Classical Heisenberg spins on the stacked honeycomb lattice, with J₁, J₂, J₃, J₃′ and J₄

The infinite stacked honeycomb lattice consists of the integer points (x, y, z) with x − y not divisible by 3, with metric R² = x² + xy + y² + 2z². Each site has a classical unit vector S in three dimensions, and H = Σ J Sᵢ·Sⱼ, counting each pair once, with couplings labelled by symmetry class.

class | R² | example | pairs per site
1 | 1 | (1,0,0) to (0,1,0) | 3/2
2 | 2 | (1,0,0) to (1,0,1) | 1
3 | 3 | (0,1,0) to (1,0,1), Δz = ±1 | 3
3′ | 3 | (2,0,0) to (0,1,0), Δz = 0 | 3
4 | 4 | (−1,0,0) to (1,0,0) | 3/2

Bound the ground-state energy per site, E₀, for (J₁, J₂, J₃, J₃′, J₄) = (−6, −1, 1, −1, −1), (4, −1, −1, −2, 1), (−3, 2, −2, 1, 2) and (−6, 1, −1, −2, −1).

Lower bounds given as decimals are rounded down. Gaps come from the printed bounds.

The Luttinger–Tisza method relaxes |S| = 1 on every site to ⟨|S|²⟩ = 1 on average. The energy is then a quadratic form in Fourier modes, so E₀ ≥ min λ(k), where λ is the lowest eigenvalue of Λ = ½ Σ J e^(ik·r), summed over the separations r from one sublattice to another. Here k·r = ux + vy + wz, and the sublattices are those of (0,1,0) and (1,0,0). The nonzero upper entries are
Λ₁₁ = Λ₂₂ = J₂ cos w + J₃′(cos(2u−v) + cos(u+v) + cos(u−2v))
Λ₁₂ = (1/2)J₁(e^(i(u−v)) + e^(iv) + e^(−iu)) + (1/2)J₃(e^(i(u−v+w)) + e^(i(u−v−w)) + e^(i(v+w)) + e^(i(v−w)) + e^(i(−u+w)) + e^(i(−u−w))) + (1/2)J₄(e^(2iu) + e^(−2iv) + e^(i(−2u+2v)))

Symmetric points of the zone, with some exact eigenvalues, are:
k₁ = (0°, 0°, 0°): (2J₂ + 6J₃′ − 3J₁ − 6J₃ − 3J₄)/2, (3J₁ + 2J₂ + 6J₃ + 6J₃′ + 3J₄)/2
k₂ = (120°, 0°, 0°): (2J₂ − 3J₃′)/2 (×2)
k₃ = (−60°, 60°, 0°): (J₁ + 2J₂ + 2J₃ − 2J₃′ − 3J₄)/2, (2J₂ + 3J₄ − J₁ − 2J₃ − 2J₃′)/2
k₄ = (0°, 0°, 180°): (6J₃ + 6J₃′ − 3J₁ − 2J₂ − 3J₄)/2, (3J₁ − 2J₂ − 6J₃ + 6J₃′ + 3J₄)/2
k₅ = (120°, 0°, 180°): (−2J₂ − 3J₃′)/2 (×2)
k₆ = (120°, 60°, 180°): (J₁ − 2J₂ − 2J₃ − 2J₃′ − 3J₄)/2, (2J₃ + 3J₄ − J₁ − 2J₂ − 2J₃′)/2

For (−6, −1, 1, −1, −1), in terms of each class's mean C = ⟨Sᵢ·Sⱼ⟩, the energy per site is E = −9C₁ − C₂ + 3C₃ − 3C₃′ − (3/2)C₄ ≥ −35/2. A squared sum of the spins a, b, c, … of a cluster is never negative, and averaging it over the cluster's symmetry images constrains these means. Brackets give the classes of its pairs. Elaborate squares can do better than simple ones, but are listed only where they match the best bound from λ.
On the right triangle a (1,0,0), b (0,1,0), c (1,0,1) [ab in class 1; ac in 2; bc in 3], ⟨|2b + c − a|²⟩ = 6 − 4C₁ − 2C₂ + 4C₃, so L₁ = 3 − 2C₁ − C₂ + 2C₃ ≥ 0. So E + 31/2 = L₁ + 7(1 − C₁) + (1 + C₃) + 3(1 − C₃′) + (3/2)(1 − C₄) ≥ 0.
In floating point, λ = −23/2, 1/2, −1/2, −31/2, 5/2, −1/2 at the symmetric points. The least found is −31/2, at k₄.
Collinear spins at azimuth k·r + φ on the site at r (one φ for each sublattice), with k = (0°, 0°, 180°), φ = (0°, 0°), all at polar angle 90° (as whenever none is given), have C = (1, −1, −1, 1, 1) and E = −31/2. So E₀ = −31/2. Relative to the size of the upper bound, the gaps were 13% (bonds) and 0 (squares). The lower bound used only ⟨|S|²⟩ = 1, so it holds for every mode. The uniform mode has eigenvalue −23/2, so at magnetization M, E ≥ −31/2 + 4M², and a field h ≥ 8, which adds −hM, saturates the spins.

For (4, −1, −1, −2, 1), E = 6C₁ − C₂ − 3C₃ − 6C₃′ + (3/2)C₄ ≥ −35/2.
On the sites of L₁, ⟨|a + 2b − c|²⟩ = 6 + 4C₁ − 2C₂ − 4C₃, so L₂ = 3 + 2C₁ − C₂ − 2C₃ ≥ 0. So E + 31/2 = L₂ + 4(1 + C₁) + (1 − C₃) + 6(1 − C₃′) + (3/2)(1 + C₄) ≥ 0.
Here λ = −23/2, 2, 1/2, −31/2, 4, 3/2 at the symmetric points. The least found is −31/2, at k₄.
Collinear spins with k = (0°, 0°, 180°), φ = (0°, 180°) have C = (−1, −1, 1, 1, −1) and E = −31/2. So E₀ = −31/2. The gaps were 13% (bonds) and 0 (squares).

For (−3, 2, −2, 1, 2), E = −(9/2)C₁ + 2C₂ − 6C₃ + 3C₃′ + 3C₄ ≥ −37/2.
On the rectangle a (0,−1,0), b (−1,0,0), c (1,0,0), d (0,1,0) [ab, cd in 1; ac, bd in 3′; ad, bc in 4], ⟨|a − b − c + d|²⟩ = 4 − 4C₁ − 4C₃′ + 4C₄, so L₃ = 1 − C₁ − C₃′ + C₄ ≥ 0.
On a (1,−1,0), b (1,0,0), c (2,0,0), d (0,1,0), e (1,0,1) [ab, bc, bd in 1; be in 2; ae, ce, de in 3; ac, ad, cd in 3′], ⟨|b + 2e − a − c − d|²⟩ = 8 − 6C₁ + 4C₂ − 12C₃ + 6C₃′, so L₄ = 4 − 3C₁ + 2C₂ − 6C₃ + 3C₃′ ≥ 0.
On the sites of L₄, L₅ = ⟨|a − b + c + d − e|²⟩ = 5 − 6C₁ + 2C₂ − 6C₃ + 6C₃′ ≥ 0. So E + 29/4 = (3/4)L₃ + (3/4)L₄ + (1/4)L₅ + (9/4)(1 + C₄) ≥ 0.
Here λ = −5/2, 1/2, −11/2, −7/2, −7/2, −11/2 at the symmetric points. The least found is −11/2, at k₃ and k₆. A grid of N steps along each reciprocal period misses at most B(2π/N)²/8, where B sums bounds on Λ's second derivatives in those phases. With B = 22, the grids N = 8, 64, 1024 (refined only where needed, in interval arithmetic) each have the least λ = −11/2, and so prove E₀ ≥ −7.2, −5.527, −5.5002, in 6 s.
Collinear spins with k = (−60°, 60°, 180°), φ = (0°, −60°) have C = (1/3, −1, −1/3, −1/3, −1) and E = −11/2. So −5.5002 ≤ E₀ ≤ −11/2. The gaps were 236% (bonds), 32% (squares) and 0.0036% (Luttinger–Tisza, all from the grid and rounding).

For (−6, 1, −1, −2, −1), E = −9C₁ + C₂ − 3C₃ − 6C₃′ − (3/2)C₄ ≥ −41/2. Better, E + 37/2 = (1/2)L₄ + (15/2)(1 − C₁) + (15/2)(1 − C₃′) + (3/2)(1 − C₄) ≥ 0.
Here λ = −37/2, 4, 1/2, −29/2, 2, 1/2 at the symmetric points. The least found is −37/2, at k₁.
Collinear spins with k = (0°, 0°, 0°), φ = (0°, 0°) have C = (1, 1, 1, 1, 1) and E = −37/2. So E₀ = −37/2. The gaps were 11% (bonds) and 0 (squares).